How small can Th³⁰⁺ be?

The thorium ion Th³⁰⁺ has 60 electrons and a fixed nucleus, with H = Σᵢ(−½∇ᵢ² − 90/rᵢ) + W (continuum, nonrelativistic, atomic units), where W sums 1/rᵢⱼ over 1770 pairs. What do bounds on energies prove about ⟨Σrᵢ⟩, ⟨Σrᵢ²⟩ and ⟨Σ1/rᵢ²⟩ in an exact ground state, of energy E?

Bounds are rounded outwards (lower ones down, upper ones up), as are the two percentages that pin ⟨Σ1/rᵢ²⟩. The gap and percentages come from the printed numbers.

The Hartree–Fock determinant [Kr] 4d¹⁰ 4f¹⁴ ¹S gives E ≤ −23966. So for an observable A and any number t, a lower bound L on H + tA gives, in the ground state, t⟨A⟩ ≥ L − E ≥ L + 23966. Smearing the 60 electrons to Gaussians of width s lowers their repulsion, and their difference from a screening charge (charges q shaped like exp(−r²/a²)) has a positive Coulomb energy. Dropping that square gives Onsager's inequality W ≥ Σᵢu(rᵢ) − D, with u(r) = maxₛ[Σq erf(r/√(a² + s²))/r − 1/(√(2π)s)] and D = ΣΣqq′/√(π(a² + a′²)). That leaves independent electrons, whose lowest levels we add up. At t = 0, (q, a) = (1.6, 0.016), (6.3, 0.046), (15.4, 0.12), (36.3, 0.3) gives D ≤ 7284.43 (the unrounded sum of self-energies near 63.8, 344, 788, 1752 and cross terms near 234, 230, 218, 852, 850, 1952). At a few radii, with one term for each Gaussian and the smeared electron's self-energy last, adding the terms as rounded:

r | best s | u(r) | screened charge 90 − ru
0.01 | 0.012 | 83 + 147 + 144 + 136 − 33 = 477 | 85.2
0.02 | 0.014 | 65 + 140 + 143 + 136 − 28 = 456 | 80.9
0.05 | 0.023 | 31.6 + 104.7 + 134.7 + 134.9 − 17.3 = 388.6 | 70.6
0.1 | 0.037 | 16.0 + 62.0 + 113.9 + 130.7 − 10.8 = 311.8 | 58.8
0.2 | 0.061 | 8.0 + 31.5 + 74.3 + 117.0 − 6.5 = 224.3 | 45.1
0.5 | 0.15 | 3.20 + 12.60 + 30.79 + 70.06 − 2.66 = 113.99 | 33.0
1 | 0.39 | 1.60 + 6.30 + 15.39 + 36.15 − 1.02 = 58.42 | 31.6

Lower bounds on the filled levels of −½∇² − 90/r + u are 1s² −3588.15, 2s² −650.80, 2p⁶ −632.02, 3s² −187.49, 3p⁶ −178.06, 3d¹⁰ −160.07, 4s² −69.85, 4p⁶ −65.41, 4d¹⁰ −57.02, 4f¹⁴ −45.32, so E ≥ −17050.90 − 7284.43 ≥ −24336. That gap, 370 or 1.5% of the upper bound's size, gets divided by t, so t can't be small, while a large t distorts the atom.

The virial theorem puts the kinetic energy at T ≤ 24336. Hardy's inequality gives ⟨Σ1/rᵢ²⟩ ≤ 8T ≤ 194688. Filling oscillator shells, 2 × 1.5 + 6 × 2.5 + 12 × 3.5 + 20 × 4.5 + 20 × 5.5 = 260, gives ⟨Σrᵢ²⟩ ≥ 260²/2T ≥ 1.38. Filling hydrogenic ones gives ⟨Σ1/rᵢ⟩ ≤ 2√((2/2 + 8/8 + 18/18 + 32/32)T) ≤ 624, so ⟨Σrᵢ⟩ ≥ 60²/624 ≥ 5.7. Adding tA to the one-electron potential, and refitting the screening, gives, around the best t:

A | t | L | ⟨A⟩
Σ1/rᵢ² | −0.015 | −25025 | ≤ 70600
Σ1/rᵢ² | −0.03 | −25821 | ≤ 61834
Σ1/rᵢ² | −0.07 | −28825 | ≤ 69415
Σ1/rᵢ² | 0.02 | −23542 | ≥ 21200
Σ1/rᵢ² | 0.05 | −22544 | ≥ 28440
Σ1/rᵢ² | 0.1 | −21228 | ≥ 27380
Σrᵢ | 150 | −22331 | ≥ 10.9
Σrᵢ | 300 | −20523 | ≥ 11.4
Σrᵢ | 700 | −16181 | ≥ 11.1
Σrᵢ² | 200 | −23501 | ≥ 2.32
Σrᵢ² | 500 | −22509 | ≥ 2.91
Σrᵢ² | 1000 | −21132 | ≥ 2.83

With the term 500r², (q, a) = (1.5, 0.015), (4.6, 0.041), (12.6, 0.095), (41.5, 0.23) gives D ≤ 8549.71 and, per electron, the lower bounds 1s² −3548.29, 2s² −612.82, 2p⁶ −593.93, 3s² −146.56, 3p⁶ −137.68, 3d¹⁰ −120.93, 4s² −0.69, 4p⁶ 2.57, 4d¹⁰ 7.74, 4f¹⁴ 11.73, so H + tA ≥ −13958.64 − 8549.71 ≥ −22509. Hence ⟨Σrᵢ²⟩ ≥ (−22509 + 23966)/500 ≥ 2.91.

With the term 300r, (q, a) = (1.7, 0.016), (5, 0.043), (13.4, 0.1), (40, 0.23) gives D ≤ 8661.82 and, per electron, the lower bounds 1s² −3536.67, 2s² −590.47, 2p⁶ −573.64, 3s² −110.35, 3p⁶ −102.54, 3d¹⁰ −88.25, 4s² 39.50, 4p⁶ 42.67, 4d¹⁰ 47.85, 4f¹⁴ 52.85, so H + tA ≥ −11861.14 − 8661.82 ≥ −20523. Hence ⟨Σrᵢ⟩ ≥ (−20523 + 23966)/300 ≥ 11.4.

The term −0.03/r² lowers the effective l of s states to √(¼ − 0.06) − ½ = −0.064. Then (q, a) = (1.6, 0.014), (5.6, 0.044), (15.4, 0.11), (37.3, 0.3) gives D ≤ 7388.68 and, per electron, the lower bounds 1s² −4148.14, 2s² −708.58, 2p⁶ −646.60, 3s² −200.44, 3p⁶ −181.00, 3d¹⁰ −160.87, 4s² −73.12, 4p⁶ −65.90, 4d¹⁰ −56.97, 4f¹⁴ −45.15, so H + tA ≥ −18432.06 − 7388.68 ≥ −25821. Hence ⟨Σ1/rᵢ²⟩ ≤ (−25821 + 23966)/(−0.03) ≤ 61834.

For comparison, per electron in the determinant's (not canonical) orbitals:

subshell | ⟨1/r²⟩ | ⟨r⟩ | ⟨r²⟩
1s | 16034 | 0.0168 | 0.000377
2s | 1817 | 0.0703 | 0.00579
2p | 607 | 0.0593 | 0.00425
3s | 426 | 0.175 | 0.0349
3p | 142 | 0.166 | 0.0319
3d | 83.5 | 0.144 | 0.0241
4s | 117 | 0.371 | 0.154
4p | 38.9 | 0.370 | 0.155
4d | 21.9 | 0.366 | 0.153
4f | 13.6 | 0.349 | 0.141
sum over all 60 | 42760 | 14.8 | 5.28

So ⟨Σ1/rᵢ²⟩, of which 1s supplies 75%, is pinned between 66% and 145% of the determinant's value. The bound on ⟨Σrᵢ⟩ reaches 77% (from T alone, 39%), and that on ⟨Σrᵢ²⟩, of which 4f supplies 37%, reaches 55% (from T alone, 26%). Neither gets an upper bound, since for t < 0 the energy is unbounded below.